15 + 7 unequal charges on the sphere S² with the logarithmic repulsion −ln r

22 classical particles lie on the unit sphere in ℝ³: 15 of kind A with charge q = 1 and 7 of kind B with charge q = 2. A pair at chord distance r has the energy qq′ times −ln r. Enclose the lowest total energy E₀.

Bounds are rounded outwards (lower ones down, upper ones up). Unless stated otherwise, gaps come from the printed bounds, and shares of the gap are rounded so that they add up.

With t = x·y = 1 − r²/2, two unit charges have f(t) = −½ ln(2 − 2t). The zonal polynomials of S² are P₁ = t, P₂ = (3t² − 1)/2, P₃ = (5t³ − 3t)/2, P₄ = (35t⁴ − 30t² + 3)/8, … By the addition theorem, Σ_ij z_i z_j P_k(t_ij) ≥ 0 for any weights z.

First take z = q. Then any h = Σ c_k P_k ≤ f with c₁, c₂, … ≥ 0 gives E₀ ≥ [841c₀ − 43h(1)]/2, as Σq = 29 and Σq² = 43. That is the Delsarte–Yudin problem for M = 841/43 ≈ 19.558 equal particles. If their low multipoles vanished, a particle's partners would have Σ t^j = M⟨t^j⟩ − 1, with the uniform average ⟨t^j⟩, that is −1, 5.5194, −1, 2.9116, −1, 1.794, … The best h of degree m touches f at the nodes t of their Gauss or Radau rule, with weights w, and proves 21.5 Σ w f. The table uses the unrounded t and w.
m | t (w) | f(t) | lower bound
1 | −0.054 (18.56) | −0.3728 | −148.8
2 | −1 (4.59), 0.257 (13.96) | −0.6931, −0.1978 | −127.9
3 | −0.607 (9.1), 0.479 (9.46) | −0.5838, −0.02104 | −118.52
4 | −1 (1.99), −0.349 (9.22), 0.572 (7.35) | −0.6931, −0.4964, 0.07820 | −115.66
5 | −0.802 (4.78), −0.112 (7.88), 0.630 (5.9) | −0.6411, −0.3998, 0.1511 | −114.439
6 | −1 (0.95), −0.661 (5.24), −0.012 (6.96), 0.648 (5.4) | −0.6931, −0.6004, −0.3524, 0.1757 | −114.186

A single h touches f at the same t for all pairs, whatever their charges. Instead give pairs of the kinds a and b their own h_ab = c_ab + Σ G_k[a, b] P_k ≤ f. If the matrices G_k are positive semidefinite, each multipole term T_k = ½ Σ_ij q_i q_j G_k[a_i, a_j] P_k(t_ij) is nonnegative, and E is a constant plus Σ_pairs qq′(f − h_ab) + Σ T_k. A certificate of degree 4, checked in interval arithmetic, is
h_AA = −0.23065 + 0.6606 P₁ + 0.2808 P₂ + 0.1305 P₃ + 0.0478 P₄
h_AB = −0.23345 + 0.6447 P₁ + 0.2607 P₂ + 0.1089 P₃ + 0.0332 P₄
h_BB = −0.23785 + 0.6292 P₁ + 0.2421 P₂ + 0.0913 P₃ + 0.0231 P₄
The G_k pass an exact positivity test, with determinants 1.1×10⁻⁵, 1.7×10⁻⁵, 5.5×10⁻⁵, 1.9×10⁻⁶. The constant is qq′c_ab for each pair, less ½q² Σ_k G_k[a, a] for each particle:
E₀ ≥ 105 × (−0.23065) + 210 × (−0.23345) + 84 × (−0.23785) − 7.5 × 1.1197 − 14 × 0.9857 = −115.4197.

Semidefinite programs give the best certificates. The middle columns are the dual optimum's nearest shell with at least 0.05 partners, as t (partners), and are uncertified.
degree | A around A | A around B | B around B | lower bound | seconds
1 | −0.018 (14) | −0.056 (15) | −0.095 (6) | −148.7 | 0.07
2 | 0.308 (11.05) | 0.254 (10.69) | 0.198 (4.86) | −127.8 | 0.1
4 | 0.645 (6.26) | 0.563 (4.93) | 0.476 (3.18) | −115.40 | 0.2
6 | 0.752 (3.75) | 0.63 (4.22) | 0.506 (2.52) | −113.722 | 0.3
8 | 0.759 (3.05) | 0.649 (4.62) | 0.514 (1.81) | −113.5796 | 0.4
13 | 0.76 (3.02) | 0.652 (4.51) | 0.528 (1.72) | −113.5531 | 0.7
22 | 0.761 (2.73) | 0.651 (4.99) | 0.527 (1.34) | −113.5526 | 1.5

The best of 800 numerical descents (point group Cs) has its nearest pairs in these ranges (up to four in a row).
pairs | t (partners) | energy of all such pairs
A around A | 0.82 to 0.75 (2.67), 0.34 to 0.17 (2.93), 0.09 to 0.05 (0.4), −0.06 to −0.21 (2.8) | −28.47180
A around B | 0.68 to 0.6 (5), 0.17 to 0.03 (3.57), −0.22 to −0.46 (2.14), −0.53 to −0.56 (1.14) | −54.75112
B around B | 0.56 to 0.5 (1.43), −0.05 to −0.19 (2.86), −0.63 to −0.65 (1.14), −0.92 (0.57) | −30.28805
So −113.5526 ≤ E₀ ≤ −113.5109. Relative to the correlation energy (the 36.45 saved over random positions), the gap is 1.9% with a single h of degree 6, and with matrices 97% at degree 1, 39% at 2, 5.2% at 4, 0.58% at 6, 0.19% at 8, 0.12% at 13 and 0.11% at 22.

From unrounded values, the last gap comes from T₇ (18%), f − h on AB pairs (17%), f − h on AA pairs (17%), T₄ (8%) and other terms, each no larger (40% in all). In the degree-22 certificate, the top eigenvectors of G₁, G₂, …, times the charges, weight a B 1.93, 1.79, 1.57, 1.28, 0.91, 0.42 times as much as an A, against the charge ratio 2.